Ground-state bootstrap of an anharmonic well in a magnetic field

A spinless particle of unit mass and charge moves in ℝ², with ħ = 1, in a uniform field B = 2 across the plane. H = ½(p − A)² + V, with A = ½B(−y, x) and
  V = 0.5(x² + y²) − 0.5(x² + y²)² + 3x²y² + 0.5(x² + y²)³ − 0.25(x³ − 3xy²).
Bound the ground energy E₀ on both sides.

Bounds, including those on V and trial energies, are rounded outwards (lower ones down, upper ones up). Widths and growth factors come from the printed numbers, and keep two significant digits.

Expanded,
  H = 0.5p_x² + 0.5p_y² − xp_y + yp_x + 0.5x⁶ + 1.5x⁴y² + 1.5x²y⁴ + 0.5y⁶ − 0.5x⁴ + 2x²y² − 0.5y⁴ − 0.25x³ + 0.75xy² + x² + y².
Means are averaged over the symmetry y → −y with complex conjugation. The equations of motion are
  i[H, x] = p_x + y
  i[H, y] = p_y − x
  i[H, p_x] = p_y − 3x⁵ − 6x³y² − 3xy⁴ + 2x³ − 4xy² + 0.75x² − 0.75y² − 2x
  i[H, p_y] = −p_x − 3x⁴y − 6x²y³ − 3y⁵ − 4x²y + 2y³ − 1.5xy − 2y
and stationarity gives
  O = y: ⟨p_y⟩ − ⟨x⟩ = 0
  O = p_x: ⟨p_y⟩ − 3⟨x⁵⟩ − 6⟨x³y²⟩ − 3⟨xy⁴⟩ + 2⟨x³⟩ − 4⟨xy²⟩ + 0.75⟨x²⟩ − 0.75⟨y²⟩ − 2⟨x⟩ = 0
  O = xy: ⟨xp_y⟩ + ⟨yp_x⟩ − ⟨x²⟩ + ⟨y²⟩ = 0
  O = xp_x: ⟨p_x²⟩ + ⟨xp_y⟩ + ⟨yp_x⟩ − 3⟨x⁶⟩ − 6⟨x⁴y²⟩ − 3⟨x²y⁴⟩ + 2⟨x⁴⟩ − 4⟨x²y²⟩ + 0.75⟨x³⟩ − 0.75⟨xy²⟩ − 2⟨x²⟩ = 0
  O = yp_y: ⟨p_y²⟩ − ⟨xp_y⟩ − ⟨yp_x⟩ − 3⟨x⁴y²⟩ − 6⟨x²y⁴⟩ − 3⟨y⁶⟩ − 4⟨x²y²⟩ + 2⟨y⁴⟩ − 1.5⟨xy²⟩ − 2⟨y²⟩ = 0
No operator lowers the ground energy, so ⟨O†[H, O]⟩ ≥ 0:
  O = x − iy: −⟨xp_y⟩ + ⟨yp_x⟩ + ⟨x²⟩ + ⟨y²⟩ + 1 ≥ 0
  O = p_x + ip_y: −⟨p_x²⟩ − ⟨p_y²⟩ + 3⟨x⁵p_y⟩ − 3⟨x⁴yp_x⟩ + 6⟨x³y²p_y⟩ − 6⟨x²y³p_x⟩ + 3⟨xy⁴p_y⟩ − 3⟨y⁵p_x⟩ − 2⟨x³p_y⟩ − 4⟨x²yp_x⟩ + 4⟨xy²p_y⟩ + 2⟨y³p_x⟩ − 0.75⟨x²p_y⟩ − 1.5⟨xyp_x⟩ + 0.75⟨y²p_y⟩ + 2⟨xp_y⟩ − 2⟨yp_x⟩ + 9⟨x⁴⟩ + 18⟨x²y²⟩ + 9⟨y⁴⟩ − ⟨x²⟩ − ⟨y²⟩ + 2 ≥ 0
  O = p_x − ip_y: ⟨p_x²⟩ + ⟨p_y²⟩ − 3⟨x⁵p_y⟩ + 3⟨x⁴yp_x⟩ − 6⟨x³y²p_y⟩ + 6⟨x²y³p_x⟩ − 3⟨xy⁴p_y⟩ + 3⟨y⁵p_x⟩ + 2⟨x³p_y⟩ + 4⟨x²yp_x⟩ − 4⟨xy²p_y⟩ − 2⟨y³p_x⟩ + 0.75⟨x²p_y⟩ + 1.5⟨xyp_x⟩ − 0.75⟨y²p_y⟩ − 2⟨xp_y⟩ + 2⟨yp_x⟩ + 9⟨x⁴⟩ + 18⟨x²y²⟩ + 9⟨y⁴⟩ − ⟨x²⟩ − ⟨y²⟩ + 2 ≥ 0
  O = p_x − ix: −⟨p_x²⟩ + ⟨xp_y⟩ − ⟨yp_x⟩ − 3⟨x⁶⟩ − 6⟨x⁴y²⟩ − 3⟨x²y⁴⟩ + 9.5⟨x⁴⟩ + 5⟨x²y²⟩ + 1.5⟨y⁴⟩ + 0.75⟨x³⟩ − 0.75⟨xy²⟩ − 5⟨x²⟩ + 2⟨y²⟩ − 0.75⟨x⟩ + 1.5 ≥ 0
  O = p_y − iy: −⟨p_y²⟩ + ⟨xp_y⟩ − ⟨yp_x⟩ − 3⟨x⁴y²⟩ − 6⟨x²y⁴⟩ − 3⟨y⁶⟩ + 1.5⟨x⁴⟩ + 5⟨x²y²⟩ + 9.5⟨y⁴⟩ − 1.5⟨xy²⟩ + 2⟨x²⟩ − 5⟨y²⟩ + 0.75⟨x⟩ + 1.5 ≥ 0
Products of x and p are Weyl-ordered.

The lowest Landau level and V ≥ −0.001, which a sum of squares proves, give E₀ ≥ 0.999.

By themselves, squares O†O with O above weight 3 add nothing, since their leading terms can't cancel. They count in the rows that impose both ⟨O†O⟩ ≥ 0 and ⟨O†[H, O]⟩ ≥ 0. The weights are 1 for x and y and 3 for each momentum. The table has the least and greatest ⟨H⟩ that the constraints allow, for all O up to a weight, from exactly checked semidefinite duals. The width between them is relative to E₀ − min V ≈ 1.74.

constraints | free moments | lower | upper | width | seconds
squares only | 27 | 1.666 | none | — | 0.03
both, weight 3 | 27 | 1.666 | 2.34 | 0.39 | 0.07
both, weight 4 | 48 | 1.719 | 1.795 | 0.044 | 0.2
both, weight 5 | 76 | 1.73942 | 1.7433 | 0.0022 | 1
both, weight 6 | 106 | 1.740268 | 1.74042 | 8.7×10⁻⁵ | 3
both, weight 7 | 148 | 1.74030596 | 1.74030626 | 1.7×10⁻⁷ | 12

A trial state with 46 oscillator states a mode gives E₀ ≤ 1.74030603. With constraints left out at weight 5, each bound's distance from the opposite end of the best interval, [1.74030596, 1.74030603], grows by the factor in brackets:

restriction | lower | upper
momenta appear in no product | 1.725 (×17) | 2.20 (×150)
no O above weight 3 mixes variables | 1.728 (×14) | 1.93 (×63)
⟨O†[H, O]⟩ ≥ 0 only to weight 4, stationarity kept | 1.73940 (×1.0) | 1.760 (×6.6)
⟨O†O⟩ only to weight 4 | 1.721 (×22) | 1.785 (×15)

With ⟨H⟩ at most the trial state's energy, the constraints bound other means, beside uncertified values.

mean of | certified at weight 5 | an optimum with squares only
L = xp_y − yp_x | [0.0026, 0.0044] | 0.016
x² + y² | [0.4730, 0.4757] | 0.50
x | [0.0042, 0.0078] | 0.018
x² − y² | [−0.0008, 0.0019] | 0.0018
(x² + y²)² | [0.4115, 0.4146] | 0.49

The trial states (x + iy)ᵐ exp(−(x² + y²)/4v) have energies
  m = 0: 0.25/v + 2v − v² + 24v³ ≤ 1.784 at v = 0.22
  m = 1: 0.5/v − 1 + 4v − 3v² + 96v³ ≤ 2.942 at v = 0.19
At B = 0, weight 5 and a trial state put the ground energy in [1.4940, 1.4955], so the diamagnetic shift is in [0.24480, 0.24631]. In other fields, at weight 5:

B | E₀ | ⟨xp_y − yp_x⟩
1 | [1.5573, 1.5618] | [0.0008, 0.0038]
3 | [2.0203, 2.0234] | [0.0037, 0.0079]
4 | [2.3749, 2.3773] | [0.0048, 0.0091]